Weighted Anderson clusters for the spin-½ Heisenberg three-leg ladder

Each cell n ∈ ℤ has spins aₙ, bₙ and cₙ of length ½ (ħ = 1), and

H = Σₙ [aₙ·aₙ₊₁ + bₙ·bₙ₊₁ + cₙ·cₙ₊₁ + aₙ·bₙ + bₙ·cₙ].

Bound the ground-state energy per cell, e, by sharing each coupling among its copies in a finite cluster, equally and then optimally.

Gaps and percentage ranges come from the printed, rounded bounds, and the ranges are rounded outwards (lower ends down, upper ends up).

If the translates of K add up to H, then e is at least K's lowest level. All bounds are verified and rounded outwards. On the consecutive sites a₁, b₁, c₁, a₂, b₂, c₂ (written a₁…c₂), equal shares give

K = a₁·a₂ + b₁·b₂ + c₁·c₂ + (1/2) (a₁·b₁ + a₂·b₂ + b₁·c₁ + b₂·c₂).

The sectors of K begin at −(5 + 2√6)/4 ≈ −2.475 for total spin 0 (5 multiplets), −1.681 for 1 (9), −0.5 for 2 (5) and 1.25 for 3 (1). So e ≥ −2.475.

On c₁…a₄, equal shares give

K = (1/2) (a₂·a₃ + a₃·a₄ + c₁·c₂ + c₂·c₃ + a₂·b₂ + a₃·b₃ + b₂·c₂ + b₃·c₃) + b₂·b₃.

The sectors of K begin at −2.096 for total spin 0 (14 multiplets), −1.992 for 1 (28), −1.341 for 2 (20), −0.416 for 3 (7) and 1.25 for 4 (1). So e ≥ −2.096.

The lowest multiplet has ⟨a₂·a₃⟩ = −0.41 and ⟨a₃·a₄⟩ = −0.52; ⟨c₁·c₂⟩ = −0.52 and ⟨c₂·c₃⟩ = −0.41; ⟨a₂·b₂⟩ = −0.39 and ⟨a₃·b₃⟩ = −0.26; ⟨b₂·c₂⟩ = −0.26 and ⟨b₃·c₃⟩ = −0.39. To first order, moving part of a positive coupling to a copy with a higher mean raises the level. Optimizing and rounding gives

K = 0.5 a₂·a₃ + 0.5 a₃·a₄ + b₂·b₃ + 0.5 c₁·c₂ + 0.5 c₂·c₃ + 0.25 a₂·b₂ + 0.75 a₃·b₃ + 0.75 b₂·c₂ + 0.25 b₃·c₃.

The sectors of K begin at −2.0694 for total spin 0, −2.007 for 1, −1.523 for 2, −0.471 for 3 and 1.25 for 4. So e ≥ −2.070. This cluster's −2.069 in the table below uses the shares before rounding.

Matrix-product states of bond dimension χ give e ≤ −1.516 (χ = 2), −1.690 (χ = 4), −1.780 (χ = 8), −1.794 (χ = 16), −1.800 (χ = 32) and −1.801 (χ = 48). For 11 of the 25 clusters tried, picked by their results, the table has the lower bound with equal shares, that level's total spin, and the bound with optimized shares. A gap is the distance to −1.801 as a fraction of |e| ≈ 1.801.

cluster | spins | states | equal shares | total spin | gap | optimized | gap | time
a₁…c₂ | 6 | 64 | −2.475 | 0 | 37% | −2.475 | 37% | 0.02 s
a₁…a₃ | 7 | 128 | −2.248 | ½ | 25% | −2.243 | 25% | 0.03 s
c₁…a₄ | 8 | 256 | −2.096 | 0 | 16% | −2.069 | 15% | 0.07 s
a₁…c₃ | 9 | 512 | −2.007 | ½ | 11% | −1.935 | 7.4% | 0.08 s
a₁…a₄ | 10 | 1024 | −2.022 | 0 | 12% | −1.930 | 7.2% | 0.2 s
a₁…b₄ | 11 | 2048 | −1.977 | ½ | 9.8% | −1.900 | 5.5% | 0.3 s
a₁…c₄ | 12 | 4096 | −1.988 | 0 | 10% | −1.886 | 4.7% | 2 s
b₁…a₅ | 12 | 4096 | −1.985 | 0 | 10% | −1.895 | 5.2% | 0.6 s
c₁…b₅ | 12 | 4096 | −1.985 | 0 | 10% | −1.895 | 5.2% | 0.6 s
a₁…a₅ | 13 | 8192 | −1.940 | ½ | 7.7% | −1.868 | 3.7% | 1 s
a₁…b₅ | 14 | 16384 | −1.961 | 0 | 8.9% | −1.864 | 3.5% | 4 s

So −1.864 ≤ e ≤ −1.801. The lower bound comes from the row a₁…b₅, by a separate certificate that is not printed. Optimized, a₁…c₃ already beats the −1.940 of 13 spins with equal shares.

On a₁…b₅, the rounded shares below, listed from left to right, prove e ≥ −1.866. This cluster's −1.864 in the table above uses the shares before rounding. At the optimum, some state of the lowest level gives all copies of a term one mean. The means are uncertified.

term | copies' means at equal shares | new shares | common mean at the optimum | trial state
aₙ·aₙ₊₁ | −0.52, −0.34, −0.41, −0.44 | 0.18, 0.4, 0.33, 0.09 | −0.396 | −0.375
bₙ·bₙ₊₁ | −0.40, −0.33, −0.34, −0.39 | 0.19, 0.42, 0.32, 0.07 | −0.339 | −0.317
cₙ·cₙ₊₁ | −0.51, −0.30, −0.53 | 0.23, 0.49, 0.28 | −0.416 | −0.375
aₙ·bₙ | −0.37, −0.30, −0.36, −0.31, −0.52 | 0.01, 0.37, 0.48, 0.17, −0.03 | −0.365 | −0.367
bₙ·cₙ | −0.40, −0.34, −0.32, −0.34 | 0.01, 0.4, 0.49, 0.1 | −0.347 | −0.367

The classical energy is −1.25, so fluctuations deepen it by 44.0 to 49.2%. Linear spin-wave theory gives −1.7544, above [−1.864, −1.801].

With coupling J on bₙ·cₙ, the cluster c₁…a₄ has these rounded best shares. The upper bounds use χ ≤ 16.

J | equal-share bound | shares of aₙ·aₙ₊₁ | cₙ·cₙ₊₁ | aₙ·bₙ | bₙ·cₙ | e ≥ | e ≤
0.25 | −1.919 | 0.45, 0.55 | 0.5, 0.5 | 0.35, 0.65 | 0.35, −0.1 | −1.905 | −1.602
0.5 | −1.963 | 0.5, 0.5 | 0.5, 0.5 | 0.25, 0.75 | 0.5, 0 | −1.946 | −1.646
1.5 | −2.285 | 0.5, 0.5 | 0.5, 0.5 | 0.25, 0.75 | 1, 0.5 | −2.255 | −2.010
2 | −2.521 | 0.5, 0.5 | 0.5, 0.5 | 0.25, 0.75 | 1.25, 0.75 | −2.493 | −2.279